Γ₈⊗(e + t₂) Jahn–Teller model: which of two sectors lies lower

An electronic quartet is coupled to five degenerate vibrations aᵢ through Hermitian 4×4 matrices with ΓᵢΓₖ + ΓₖΓᵢ = 2δᵢₖ. Their number of quanta, N = Σaᵢ†aᵢ, has no cut-off, and in units of one quantum
H = N + 1.5ΣᵢΓᵢ(aᵢ + aᵢ†).
E₁ is the lowest energy among the states that H connects to a state with no quanta, and E₂ the same for a state of one quantum that ΣΓᵢaᵢ annihilates. Enclose E₂ − E₁.

Bounds, which may include a small safety margin, are rounded outwards (lower ones down, upper ones up), and pivots are rounded down. Gaps come from the printed numbers.

First sector. With A = ΣΓᵢaᵢ, anticommutation gives AA† + A†A = 2N + 5. So repeated A† generates a chain from N = 0, along which A†A takes the values 0, 5, 2, 7, 4, …. In this chain d(n) = ⟨n|H|n⟩ and β(n) = ⟨n−1|H|n⟩², counting sites from 0.
d(2j) = 2j, β(2j) = 2.25(2j).
d(2j+1) = 2j + 1, β(2j+1) = 2.25(2j+5).
Thus d = 0, 1, 2, 3, 4, 5, 6, 7, … and β = 0, 11.25, 4.5, 15.75, 9, 20.25, 13.5, 24.75, ….

Second sector. The other chain is built likewise from N = 1, along which A†A takes the values 0, 7, 2, 9, 4, ….
d(2j) = 2j + 1, β(2j) = 2.25(2j).
d(2j+1) = 2j + 2, β(2j+1) = 2.25(2j+7).
Thus d = 1, 2, 3, 4, 5, 6, 7, 8, … and β = 0, 15.75, 4.5, 20.25, 9, 24.75, 13.5, 29.25, ….

In the first sector, ψ = (45, −50, 42, −34, 21, −14, 7, −3) has Σψ² = 8140 and Σdψ² = 2500 + 3528 + 3468 + 1764 + 980 + 294 + 63 = 12597, and the links subtract 2(2250√11.25 + 2100√4.5 + 1428√15.75 + 714√9 + 294√20.25 + 98√13.5 + 21√24.75) ≥ 43196.5, so ⟨H⟩ ≤ (12597 − 43196.5)/8140 ≤ −3.759. For any weight q > 0, a link can lower the energy by at most qψ(n)² + (β/q)ψ(n−1)², by a completed square. So H ≥ diag R, with R(n) = d(n) − q(n) − β(n+1)/q(n+1) and q(0) = 0. In the second sector, q(2j) = 0.9(2j) and q(2j+1) = 0.6(2j+7) give
R(2j) = 2j + 1 − 0.9(2j) − 3.75 = 0.2j − 2.75,
R(2j+1) = 2j + 2 − 0.6(2j+7) − 2.5 = 0.8j − 4.7.
Beyond site 7, R(n) ≥ R(8) = −1.95 ≥ x = −3.33, so there the pivots of H − x, eliminated inwards by p(n) = d(n) − x − β(n+1)/p(n+1), are at least q(n). From q(8) = 7.2, rounding down:
p(7): 11.33 − 18/7.2 → 8.83
p(6): 10.33 − 29.25/8.83 → 7.017
p(5): 9.33 − 13.5/7.017 → 7.406
p(4): 8.33 − 24.75/7.406 → 4.988
p(3): 7.33 − 9/4.988 → 5.525
p(2): 6.33 − 20.25/5.525 → 2.664
p(1): 5.33 − 4.5/2.664 → 3.64
p(0): 4.33 − 15.75/3.64 → 0.003
All are positive, so E₂ ≥ −3.33 > −3.759 ≥ E₁.

Conversely, for E₂, ψ = (46, −50, 40, −32, 19, −13, 6, −3) has Σψ² = 7815 and Σdψ² = 2116 + 5000 + 4800 + 4096 + 1805 + 1014 + 252 + 72 = 19155, and the links subtract 2(2300√15.75 + 2000√4.5 + 1280√20.25 + 608√9 + 247√24.75 + 78√13.5 + 18√29.25) ≥ 45134.4, so ⟨H⟩ ≤ (19155 − 45134.4)/7815 ≤ −3.324. For E₁, q(2j) = 0.9(2j) and q(2j+1) = 0.625(2j+5) give
R(2j) = 2j − 0.9(2j) − 3.6 = 0.2j − 3.6,
R(2j+1) = 2j + 1 − 0.625(2j+5) − 2.5 = 0.75j − 4.625.
Beyond site 7, R(n) ≥ R(8) = −2.8 ≥ x = −3.765, and from q(8) = 7.2:
p(7): 10.765 − 18/7.2 → 8.265
p(6): 9.765 − 24.75/8.265 → 6.77
p(5): 8.765 − 13.5/6.77 → 6.77
p(4): 7.765 − 20.25/6.77 → 4.773
p(3): 6.765 − 9/4.773 → 4.879
p(2): 5.765 − 15.75/4.879 → 2.536
p(1): 4.765 − 4.5/2.536 → 2.99
p(0): 3.765 − 11.25/2.99 → 0.002
Hence 0.429 ≤ E₂ − E₁ ≤ −3.324 + 3.765 = 0.441.

With more digits, and the two gaps' sum relative to the splitting of about 0.435:
last site kept | E₁ | E₂ | both gaps/splitting | decided | time
1 | [−4.19, −2.89] | [−3.90, −2.49] | 6.2 | no | 6 ms
3 | [−3.88, −3.56] | [−3.45, −3.15] | 1.4 | yes | 8 ms
5 | [−3.779, −3.730] | [−3.344, −3.299] | 0.22 | yes | 6 ms
8 | [−3.7632, −3.7617] | [−3.3279, −3.3266] | 0.0064 | yes | 7 ms
11 | [−3.762688, −3.762677] | [−3.3274798, −3.3274717] | 4.4e-5 | yes | 8 ms
So 0.435197 ≤ E₂ − E₁ ≤ 0.435217 from the last row, against 1 without the coupling. The last row's upper states have ⟨N⟩ ≈ 1.57, against ⟨N⟩ ≈ 2.47 (uncertified).

With the couplings scaled by λ:
λ | E₂ − E₁
0.25 | [0.862, 0.863]
0.5 | [0.704, 0.705]
0.75 | [0.561, 0.562]
1 | [0.435, 0.436]
1.25 | [0.329, 0.330]
1.5 | [0.247, 0.248]
2 | [0.144, 0.145]